The bottom of a frustrated band on an infinite decorated chain of three sites per cell

The operator cᵢ† puts a particle on site i. H is the sum of h over all shifts of the site numbers by multiples of 3. Enclose the lowest one-particle energy E₀ for
  (a) h = (−c₁†c₂ + 2c₁†c₄ + 2c₂†c₃ + 2c₂†c₅ + 2c₂†c₆ + 2c₃†c₄ + h.c.) + 2c₂†c₂
  (b) h = (2c₁†c₂ − c₁†c₄ − c₂†c₃ + 2c₂†c₅ − c₂†c₆ − c₃†c₄ + h.c.) + 2c₂†c₂
  (c) h = (2c₁†c₂ + 2c₁†c₄ + c₂†c₃ + 2c₂†c₅ − c₂†c₆ − c₃†c₄ + h.c.) + c₃†c₃
  (d) h = (−c₁†c₂ + c₁†c₄ + 2c₂†c₃ − c₂†c₅ + c₂†c₆ − c₃†c₄ + h.c.) + c₃†c₃

Bounds are rounded outwards (lower ones down, upper ones up). Percentages come from the rounded numbers as printed.

(a) For amplitudes that gain a phase z = exp(ik) per cell, H becomes
  [2z + 2z⁻¹, −1, 2z⁻¹]
  [−1, 2 + 2z + 2z⁻¹, 2 + 2z]
  [2z, 2 + 2z⁻¹, 0]
Making every hopping negative can only lower E₀, as replacing ψ by |ψ| shows. The least ratio Hψ/ψ of any positive ψ is then a lower bound (Barta). With all hoppings negative and z = 1, (9, 9, 8) goes to (−61, −59, −54), so E₀ ≥ −61/9 ≥ −6.78.

With the true signs, and x = cos k in [−1, 1], the leading minors of H + 5.2 are
  4x + 5.2 ≥ 1.2, least at x = −1
  16x² + 49.6x + 36.44 ≥ 2.84, least at x = −1
  35.2x² + 160.32x + 127.088 ≥ 1.968, least at x = −1
The last is never negative and the others are positive, so by Sylvester's criterion E₀ ≥ −5.2. But det(H + 5.1) = 33.6x² + 152.08x + 118.371 is −0.109 at x = −1, so a level lies below −5.1.

Hence −5.2 ≤ E₀ ≤ −5.1, a gap of 1.7% of the upper bound's depth below the spectrum's mean (at 2/3). Numerically (uncertified) E₀ ≈ −5.1055, so the lower bound has 95% of the slack.

(b) Now H(z) is
  [−z − z⁻¹, 2, −z⁻¹]
  [2, 2 + 2z + 2z⁻¹, −1 − z]
  [−z, −1 − z⁻¹, 0]
With all hoppings negative and z = 1, (6, 7, 4) goes to (−30, −34, −20), so E₀ ≥ −5.

With the true signs, the leading minors of H + 2.9 are
  −2x + 2.9 ≥ 0.9, least at x = 1
  −8x² + 1.8x + 10.21 ≥ 0.41, least at x = −1
  −11.2x² + 3.42x + 14.909 ≥ 0.289, least at x = −1
So E₀ ≥ −2.9. But det(H + 2.8) = −10.4x² + 2.88x + 12.032 is −1.248 at x = −1, so a level lies below −2.8.

Hence −2.9 ≤ E₀ ≤ −2.8, a gap of 2.9% of the upper bound's depth below the spectrum's mean (at 2/3). Numerically E₀ ≈ −2.8820, so the upper bound has 82% of the slack.

(c) Now H(z) is
  [2z + 2z⁻¹, 2, −z⁻¹]
  [2, 2z + 2z⁻¹, 1 − z]
  [−z, 1 − z⁻¹, 1]
With all hoppings negative and z = 1, (7, 8, 3) goes to (−47, −52, −20), so E₀ ≥ −47/7 ≥ −6.72.

With the true signs, the leading minors of H + 6.1 are
  4x + 6.1 ≥ 2.1, least at x = −1
  16x² + 48.8x + 33.21 ≥ 0.41, least at x = −1
  129.6x² + 342.68x + 213.491 ≥ 0.411, least at x = −1
So E₀ ≥ −6.1. But det(H + 6) = 128x² + 332x + 202 is −2 at x = −1, so a level lies below −6.

Hence −6.1 ≤ E₀ ≤ −6, a gap of 1.6% of the upper bound's depth below the spectrum's mean (at 1/3). Numerically E₀ ≈ −6.0836, so the upper bound has 84% of the slack.

(d) Now H(z) is
  [z + z⁻¹, −1, −z⁻¹]
  [−1, −z − z⁻¹, 2 + z]
  [−z, 2 + z⁻¹, 1]
With all hoppings negative and z = 1, (2, 3, 2) goes to (−9, −14, −9), so E₀ ≥ −14/3 ≥ −4.67.

With the true signs, the leading minors of H + 3.9 are
  2x + 3.9 ≥ 1.9, least at x = −1
  −4x² + 14.21 ≥ 10.21, least at x = −1
  −23.6x² − 19.6x + 44.229 ≥ 1.029, least at x = 1
So E₀ ≥ −3.9. But det(H + 3.8) = −23.2x² − 19.2x + 39.712 is −2.688 at x = 1, so a level lies below −3.8.

Hence −3.9 ≤ E₀ ≤ −3.8, a gap of 2.4% of the upper bound's depth below the spectrum's mean (at 1/3). Numerically E₀ ≈ −3.8730, so the upper bound has 73% of the slack.